The order of the levels of a Woods–Saxon model of the protons in ⁴⁶Ar

In the continuum in three dimensions, H = −21∇² + V(r), in MeV and fm, with V(r) = −58/(1 + e^(1.5(r − 4.6))). The spin–orbit term −0.7(ℓ·s)V′/r is added, and so is the field of a uniformly charged ball of radius 4.6, which is 24/r outside it. The parameters are round model values. A level's label starts with its number of radial nodes plus one. In what order do the bound levels come, as 18 spin-½ particles fill them, and how short a proof does each step have?

Bounds are rounded outwards (lower ones down, upper ones up), and each staircase's heights away from the curve that it bounds, sometimes with an extra margin. Gaps between levels come from the printed numbers.

At a fixed energy ε, the reduced radial function obeys w″ = Qw, with Q = ℓ(ℓ + 1)/r² + (U − ε)/21 and U the whole potential. By Sturm's theorem its zeros count the sector's levels below ε, and raising Q can only remove zeros. So a staircase above Q can prove that one level is below ε, and a staircase below Q that the next is above. The table lists consecutive levels from a validated integration, with the running number of states. It then gives the gap to the next level, between the middles of their intervals and relative to the lower one's binding energy, a separating ε, and the fewest steps found for the two staircases, with at most 60 each and round radii.

level | E between | states | gap | ε | steps
1s1/2 | −39.43 and −39.42 | 2 | 22% | −37 | 5 + 2
1p3/2 | −30.73 and −30.72 | 6 | 7.9% | −29.5 | 26 + 21
1p1/2 | −28.29 and −28.28 | 8 | 25% | −25 | 11 + 6
1d5/2 | −21.23 and −21.22 | 14 | 21% | −19 | 16 + 9
2s1/2 | −16.822 and −16.821 | 16 | 4.4% | – | none found
1d3/2 | −16.074 and −16.073 | 20 | 30% | −14 | 18 + 9
1f7/2 | −11.19 and −11.18 | 28 | 43% | −9 | 17 + 19
2p3/2 | −6.383 and −6.382 | 32 | 42% | −5 | 42 + 41
2p1/2 | −3.687 and −3.686 | 34 | – | – | –
In this model the 18 particles leave two places free in 1d3/2.

Two of these pairs of staircases are written out below. On a step of height ±k², let a be k times its length. Then y = w′/w becomes k(y + k tanh a)/(k + y tanh a) for +k², and k(y − k tan a)/(k + y tan a) for −k². w starts at zero, and the last step adds a zero if it's entered with y < −k. A wall is an infinitely high step, which starts w at zero or ends the count. Each row gives the radius where a step ends, its height (proved in interval arithmetic), a, the new y and the zeros so far. The proof itself uses unrounded a and y.

For 1d5/2 < −19, ℓ = 2 and ℓ·s = 1, and a staircase above Q must give at least one zero:
r | height | a | y | zeros
0.8 | wall | – | ∞ | 0
1.25 | 7.884 | 1.264 | 3.295 | 0
1.6 | 2.35 | 0.5365 | 1.970 | 0
1.9 | 0.855 | 0.2774 | 1.409 | 0
2.15 | 0.179 | 0.1058 | 1.076 | 0
2.4 | −0.177 | 0.1052 | 0.8121 | 0
2.65 | −0.419 | 0.1618 | 0.5863 | 0
2.9 | −0.583 | 0.1909 | 0.3821 | 0
3.7 | −0.686 | 0.6626 | −0.1943 | 0
4 | −0.554 | 0.2233 | −0.3862 | 0
4.2 | −0.427 | 0.1307 | −0.5118 | 0
4.4 | −0.273 | 0.1045 | −0.6315 | 0
4.7 | −0.011 | 0.03146 | −0.7832 | 0
5 | 0.262 | 0.1536 | −0.9196 | 0
5.5 | 0.657 | 0.4053 | −1.078 | 0
∞ | 1.125 | – | k ≈ 1.061 | 1

For 2s1/2 > −19, ℓ = 0 and ℓ·s = 0, and a staircase below Q must give at most one zero:
r | height | a | y | zeros
3.3 | −1.49 | 4.028 | 0.9957 | 1
3.7 | −1.21 | 0.4400 | 0.3350 | 1
4 | −1 | 0.3000 | 0.02328 | 1
4.3 | −0.79 | 0.2666 | −0.2179 | 1
4.6 | −0.52 | 0.2163 | −0.4032 | 1
5 | −0.23 | 0.1918 | −0.5932 | 1
5.5 | 0.15 | 0.1936 | −0.7342 | 1
10.5 | 0.54 | 3.674 | −0.1504 | 1
∞ | 0.9 | – | k ≈ 0.9487 | 1

For 1d3/2 < −14, ℓ = 2 and ℓ·s = −3/2, and a staircase above Q must give at least one zero:
r | height | a | y | zeros
0.77 | wall | – | ∞ | 0
1.2 | 8.421 | 1.248 | 3.423 | 0
1.5 | 2.475 | 0.4720 | 2.103 | 0
1.75 | 0.985 | 0.2481 | 1.547 | 0
2 | 0.291 | 0.1349 | 1.170 | 0
2.25 | −0.148 | 0.09618 | 0.8757 | 0
2.5 | −0.434 | 0.1647 | 0.6276 | 0
2.75 | −0.617 | 0.1964 | 0.4067 | 0
3.4 | −0.723 | 0.5527 | −0.09096 | 0
3.6 | −0.651 | 0.1614 | −0.2265 | 0
3.8 | −0.548 | 0.1481 | −0.3530 | 0
4 | −0.419 | 0.1295 | −0.4707 | 0
4.2 | −0.27 | 0.1039 | −0.5796 | 0
4.4 | −0.109 | 0.06603 | −0.6804 | 0
4.7 | 0.134 | 0.1098 | −0.8038 | 0
5.1 | 0.422 | 0.2598 | −0.9317 | 0
5.9 | 0.77 | 0.7020 | −1.121 | 0
∞ | 0.899 | – | k ≈ 0.9482 | 1

For 1f7/2 > −14, ℓ = 3 and ℓ·s = 3/2, and a staircase below Q must give no zeros:
r | height | a | y | zeros
1.8 | 1.967 | 2.524 | 1.421 | 0
2.25 | 0.643 | 0.3608 | 1.053 | 0
2.65 | 0.006 | 0.03098 | 0.7426 | 0
3 | −0.323 | 0.1989 | 0.4971 | 0
4.3 | −0.551 | 0.9650 | −0.2921 | 0
4.7 | −0.348 | 0.2360 | −0.4926 | 0
5.1 | −0.055 | 0.09381 | −0.6414 | 0
5.6 | 0.28 | 0.2646 | −0.7350 | 0
∞ | 0.633 | – | k ≈ 0.7956 | 0